Bound states of a network with three attractive vertices and four leads

The wires are BI, CE of length 1; AB, AC, AH, BD, CF, DG, DI, EG, GH, HI of length 2. Half-infinite leads start at B, C (two of them) and E. A continuous ψ has the energy ∫ψ′² + Σαψ(vertex)², with α = −2 at D; α = −1 at C and I; α = 0 at A, B, E, F, G and H. Count the levels λ = −κ² below the continuum, and bound them.

Bounds on λ and κ are rounded outwards (lower ones down, upper ones up), and for the supersolution κ coth κℓ is rounded down and κ/sinh κℓ up. Percentages and factors come from the printed bounds, and are rounded up.

For given vertex values, named after the vertices, the least energy is approached with ψ linear on the wires and nearly constant on the leads:

3A²/2 + 2B² + C² − D²/2 + 3E²/2 + F²/2 + 3G²/2 + 3H²/2 + I² − AB − AC − AH − BD − 2BI − 2CE − CF − DG − DI − EG − GH − HI
= (1/2)(F − C)² + (1/2)(C − A − 2E)² − (1/2)(E + 2A + G)² + 3(A − B/6 + G/3 − H/6)² − (1/2)(D + B + G + I)² + (29/12)(B + 8G/29 − H/29 − 6I/29)² + (115/58)(G − 18H/115 + 37I/115)² + (157/115)(H − 48I/157)² + (167/157)I².

With two negative squares, there are exactly two negative levels.

Cutting every wire at its midpoint lowers all levels, and forcing ψ = 0 at a vertex's neighbours raises the lowest. Either way, each attractive vertex is left at the centre of a star, whose κ solves one equation.

vertex | cut star | pinned star
C | κ[2 + tanh(κ/2) + 2 tanh(κ)] = 1, κ ≤ 0.352 | unbound: Σ1/ℓ = 2 ≥ 1
D | κ[3 tanh(κ)] = 2, κ ≤ 0.92 | κ[3 coth(2κ)] = 2, κ ≥ 0.517
I | κ[tanh(κ/2) + 2 tanh(κ)] = 1, κ ≤ 0.67 | unbound: Σ1/ℓ = 2 ≥ 1

So −0.847 ≤ λ₁ ≤ −0.267.

For given vertex values, the least energy plus κ²∫ψ² is a quadratic form. Its matrix Q has the diagonal α + κ×(leads) + Σκ coth κℓ and the off-diagonals −κ/sinh κℓ. At κ = 0.67, (κ coth κℓ, κ/sinh κℓ) is (1.145, 0.929) for ℓ = 1; (0.768, 0.377) for ℓ = 2. Rounded down and applied to (7, 23, 3, 100, 4, 2, 19, 11, 38), Q gives

A: 2.304×7 − 0.377×(23 + 3 + 11) = 2.179
B: 3.351×23 − 0.377×(7 + 100) − 0.929×38 = 1.432
C: 3.021×3 − 0.377×(7 + 2) − 0.929×4 = 1.954
D: 0.304×100 − 0.377×(23 + 19 + 38) = 0.24
E: 2.583×4 − 0.929×3 − 0.377×19 = 0.382
F: 0.768×2 − 0.377×3 = 0.405
G: 2.304×19 − 0.377×(100 + 4 + 11) = 0.421
H: 2.304×11 − 0.377×(7 + 19 + 38) = 1.216
I: 1.681×38 − 0.929×23 − 0.377×(100 + 11) = 0.664

Such a positive vector with no negative row (a supersolution) makes Q positive semidefinite, so λ₁ ≥ −0.4489. In general Q has one negative pivot for each level below −κ². Take the pivots from A to I.

At κ = 0.666 they are 2.30, 3.28, 2.94, 0.254, 2.28, 0.711, 1.67, 2.14, 0.012, and at 0.665 the negative one is I's −0.011, so −0.4436 ≤ λ₁ ≤ −0.4422.
At κ = 0.144 they are 1.54, 2.02, 1.15, −0.580, 0.805, 0.078, 1.00, 0.089, 1.15, and at 0.143 the negative ones are D's −0.58 and H's −0.012, so −0.02074 ≤ λ₂ ≤ −0.02044.

Against those upper bounds, κ² of the deepest cut stars overstates the binding energies by at most 92% and a factor of 22, and the supersolution, with κ set just above the numerical ground state's, overstates the first by at most 1.6%.

With R the inverse of the zero-energy form's matrix, changing one α by −1/Rᵥᵥ makes that form singular, and a level passes through zero.

vertex | α | Rᵥᵥ | the count becomes
A | 0 | 77/167 | 3 for α < −167/77 ≈ −2.17
B | 0 | 89/167 | 3 for α < −167/89 ≈ −1.88
C | −1 | −369/167 | 1 for α ≥ −202/369 ≈ −0.547
D | −2 | −55/167 | 1 for α ≥ 57/55 ≈ 1.04
E | 0 | −79/167 | 1 for α ≥ 167/79 ≈ 2.11
F | 0 | −35/167 | 1 for α ≥ 167/35 ≈ 4.77
G | 0 | 99/167 | 3 for α < −167/99 ≈ −1.69
H | 0 | 137/167 | 3 for α < −167/137 ≈ −1.22
I | −1 | 157/167 | 3 for α < −324/157 ≈ −2.06